Barta and Temple with polynomials for a linear-plus-quadratic potential in a ball

(a) A particle in the unit ball, with ψ = 0 on the boundary, has H = −∇² + V with V = 4r − 2r² (ħ²/2m = 1). E₀ is its lowest energy with angular momentum ℓ = 1. Enclose E₀.
(b) As in (a), with V = 8r − 2r².
(c) As in (a), with V = 12r − 2r².

Bounds are rounded outwards (lower ones down, upper ones up), the second level without V is rounded down, and energy variances are rounded up. Gaps and percentages come from the rounded numbers as printed.

(a) Writing ψ = rYf(r), with Y a spherical harmonic, makes f a radial function in 5 dimensions, with ∇²f = f″ + 4f′/r and weight r⁴.

If f > 0 inside, Barta's inequality gives E₀ ≥ inf U, where U = Hf/f.

For f = (1 − r)(1 − r/2) = 1 − 3r/2 + r²/2, Hf = 6/r − 5 + 4r − 8r² + 5r³ − r⁴, and
  r(2 − r)(1 − r)(U − 58/3) = 12 − 146r/3 + 66r² − 106r³/3 + 10r⁴ − 2r⁵ = (r − 2/3)²[(1 − r)[2(r − 4/3)² + 142/9] + 69/32] + (7225/864)(r − 46/85)² ≥ 0
so E₀ ≥ 58/3 > 19.333.

For f = (1 − r)(1 − r²/2) = 1 − r − r²/2 + r³/2, Hf = 4/r + 5 − 5r − 6r² + 3r⁴ − r⁵, and
  r(2 − r²)(U − 103/5) = 8 − 116r/5 + 8r² + 83r³/5 − 4r⁴ + 2r⁵ = 2r³(r − 1)² + (r − 1/2)²(911/360 + 73r/5) + (1445/72)(r − 103/170)² ≥ 0
so E₀ ≥ 103/5 = 20.6.

Without V the second level of this sector is j² > 59, with j the second zero of the Bessel function of order 3/2. As
  V = 4r − 2r² = r(4 − 2r) ≥ 0
H's second level is E₁ ≥ 59 = ρ. If E₁ ≥ ρ, then (H − E₀)(H − ρ) ≥ 0, so a state of mean energy η < ρ and variance σ² gives Temple's bounds η − σ²/(ρ − η) ≤ E₀ ≤ η.

For f = 1 − 3r/4 − r² + 3r³/4, (H − 22)f = 3/r − 12 + 7r + 17r² − 19r³ + 5r⁴ − 3r⁵/2. Averaging over the normalized measure, ⟨rⁿ⟩ = 5/(n + 5). Then
  ‖f‖² = ⟨1 − 3r/2 − 23r²/16 + 3r³ − r⁴/8 − 3r⁵/2 + 9r⁶/16⟩ = 1 − 5/4 − 115/112 + 15/8 − 5/72 − 3/4 + 45/176 = 191/5544
  (f, (H − 22)f) = ⟨3/r − 57/4 + 13r + 26r² − 191r³/4 + 15r⁴/2 + 53r⁵/2 − 145r⁶/8 + 21r⁷/4 − 9r⁸/8⟩ = 15/4 − 57/4 + 65/6 + 130/7 − 955/32 + 25/6 + 53/4 − 725/88 + 35/16 − 45/104 = −197/32032
  ‖(H − 22)f‖² = ⟨9/r² − 72/r + 186 − 66r − 473r² + 724r³ − 106r⁴ − 540r⁵ + 510r⁶ − 241r⁷ + 82r⁸ − 15r⁹ + 9r¹⁰/4⟩ = 15 − 90 + 186 − 55 − 2365/7 + 905/2 − 530/9 − 270 + 2550/11 − 1205/12 + 410/13 − 75/14 + 3/4 = 782/9009
so η = 22 + (−197/32032)/(191/5544) = 216731/9932 and σ² = (782/9009)/(191/5544) − (1773/9932)² < 2.49. Thus E₀ ≥ 216731/9932 − 2.49/(59 − 216731/9932) > 21.754.

So 21.754 ≤ E₀ ≤ 21.822, a gap of 0.34% of the kinetic energy (20.2). Numerically (uncertified) E₀ ≈ 21.8063. On the same scale the lower bounds 19.333, 20.600 and 21.754 miss it by 12%, 6.0% and 0.26%, and the upper by 0.078%.

(b) For f = (1 − r)(1 − 2r/3) = 1 − 5r/3 + 2r²/3, Hf = 20/(3r) − 20/3 + 8r − 46r²/3 + 26r³/3 − 4r⁴/3, and
  r(3 − 2r)(U − 179/8) = 20 − 537r/8 + 275r²/4 − 22r³ + 4r⁴ = (r − 2/3)²[4(r − 25/12)² + 493/18] + (1/9 − 11r/216) ≥ 0
so E₀ ≥ 179/8 = 22.375.

For f = (1 − r)(1 − r²/2) = 1 − r − r²/2 + r³/2, Hf = 4/r + 5 − r − 10r² − 2r³ + 5r⁴ − r⁵, and
  r(2 − r²)(U − 229/10) = 8 − 139r/5 + 16r² + 189r³/10 − 8r⁴ + 2r⁵ = (r − 1/2)²[2r(r − 3/2)² + 199/10 + 79r/10] + 10(r − 11/20)² ≥ 0
so E₀ ≥ 229/10 = 22.9.

As
  V = 8r − 2r² = r(8 − 2r) ≥ 0
H's second level is E₁ ≥ 59 = ρ.

For f = 1 − r − r²/2 + r³/2, (H − 24)f = 4/r − 19 + 23r + 2r² − 14r³ + 5r⁴ − r⁵. Averaging over the normalized measure, ⟨rⁿ⟩ = 5/(n + 5). Then
  ‖f‖² = ⟨1 − 2r + 2r³ − 3r⁴/4 − r⁵/2 + r⁶/4⟩ = 1 − 5/3 + 5/4 − 5/12 − 1/4 + 5/44 = 1/33
  (f, (H − 24)f) = ⟨4/r − 23 + 40r − 19r²/2 − 37r³ + 59r⁴/2 + 2r⁵ − 17r⁶/2 + 3r⁷ − r⁸/2⟩ = 5 − 23 + 100/3 − 95/14 − 185/8 + 295/18 + 1 − 85/22 + 5/4 − 5/26 = 401/72072
  ‖(H − 24)f‖² = ⟨16/r² − 152/r + 545 − 858r + 341r² + 664r³ − 838r⁴ + 212r⁵ + 170r⁶ − 144r⁷ + 53r⁸ − 10r⁹ + r¹⁰⟩ = 80/3 − 190 + 545 − 715 + 1705/7 + 415 − 4190/9 + 106 + 850/11 − 60 + 265/13 − 25/7 + 1/3 = 131/1287
so η = 24 + (401/72072)/(1/33) = 52817/2184 and σ² = (131/1287)/(1/33) − (401/2184)² < 3.33. Thus E₀ ≥ 52817/2184 − 3.33/(59 − 52817/2184) > 24.087.

So 24.087 ≤ E₀ ≤ 24.184, a gap of 0.48% of the kinetic energy (20.2). Numerically (uncertified) E₀ ≈ 24.1545. On the same scale the lower bounds 22.375, 22.900 and 24.087 miss it by 8.8%, 6.2% and 0.33%, and the upper by 0.15%.

(c) For f = (1 − r)(1 − 2r/3) = 1 − 5r/3 + 2r²/3, Hf = 20/(3r) − 20/3 + 12r − 22r² + 34r³/3 − 4r⁴/3, and
  r(3 − 2r)(U − 199/8) = 20 − 597r/8 + 343r²/4 − 30r³ + 4r⁴ = 4(r² − 15r/4 + 2)² + (27/2)(r − 13/24)² + 5/128 ≥ 0
so E₀ ≥ 199/8 = 24.875.

As
  V = 12r − 2r² = r(12 − 2r) ≥ 0
H's second level is E₁ ≥ 59 = ρ.

For f = 1 − r − r²/2 + r³/2, (H − 27)f = 4/r − 22 + 30r − r²/2 − 35r³/2 + 7r⁴ − r⁵. Averaging over the normalized measure, ⟨rⁿ⟩ = 5/(n + 5). Then
  ‖f‖² = ⟨1 − 2r + 2r³ − 3r⁴/4 − r⁵/2 + r⁶/4⟩ = 1 − 5/3 + 5/4 − 5/12 − 1/4 + 5/44 = 1/33
  (f, (H − 27)f) = ⟨4/r − 26 + 50r − 35r²/2 − 43r³ + 159r⁴/4 + r⁵/2 − 45r⁶/4 + 4r⁷ − r⁸/2⟩ = 5 − 26 + 125/3 − 25/2 − 215/8 + 265/12 + 1/4 − 225/44 + 5/3 − 5/26 = −49/3432
  ‖(H − 27)f‖² = ⟨16/r² − 176/r + 724 − 1324r + 782r² + 796r³ − 5463r⁴/4 + 963r⁵/2 + 957r⁶/4 − 244r⁷ + 84r⁸ − 14r⁹ + r¹⁰⟩ = 80/3 − 220 + 724 − 3310/3 + 3910/7 + 995/2 − 3035/4 + 963/4 + 435/4 − 305/3 + 420/13 − 5 + 1/3 = 47/364
so η = 27 + (−49/3432)/(1/33) = 2759/104 and σ² = (47/364)/(1/33) − (49/104)² < 4.04. Thus E₀ ≥ 2759/104 − 4.04/(59 − 2759/104) > 26.404.

So 26.404 ≤ E₀ ≤ 26.529, a gap of 0.62% of the kinetic energy (20.3). Numerically (uncertified) E₀ ≈ 26.4826. On the same scale the lower bounds 24.875 and 26.404 miss it by 7.9% and 0.39%, and the upper by 0.23%.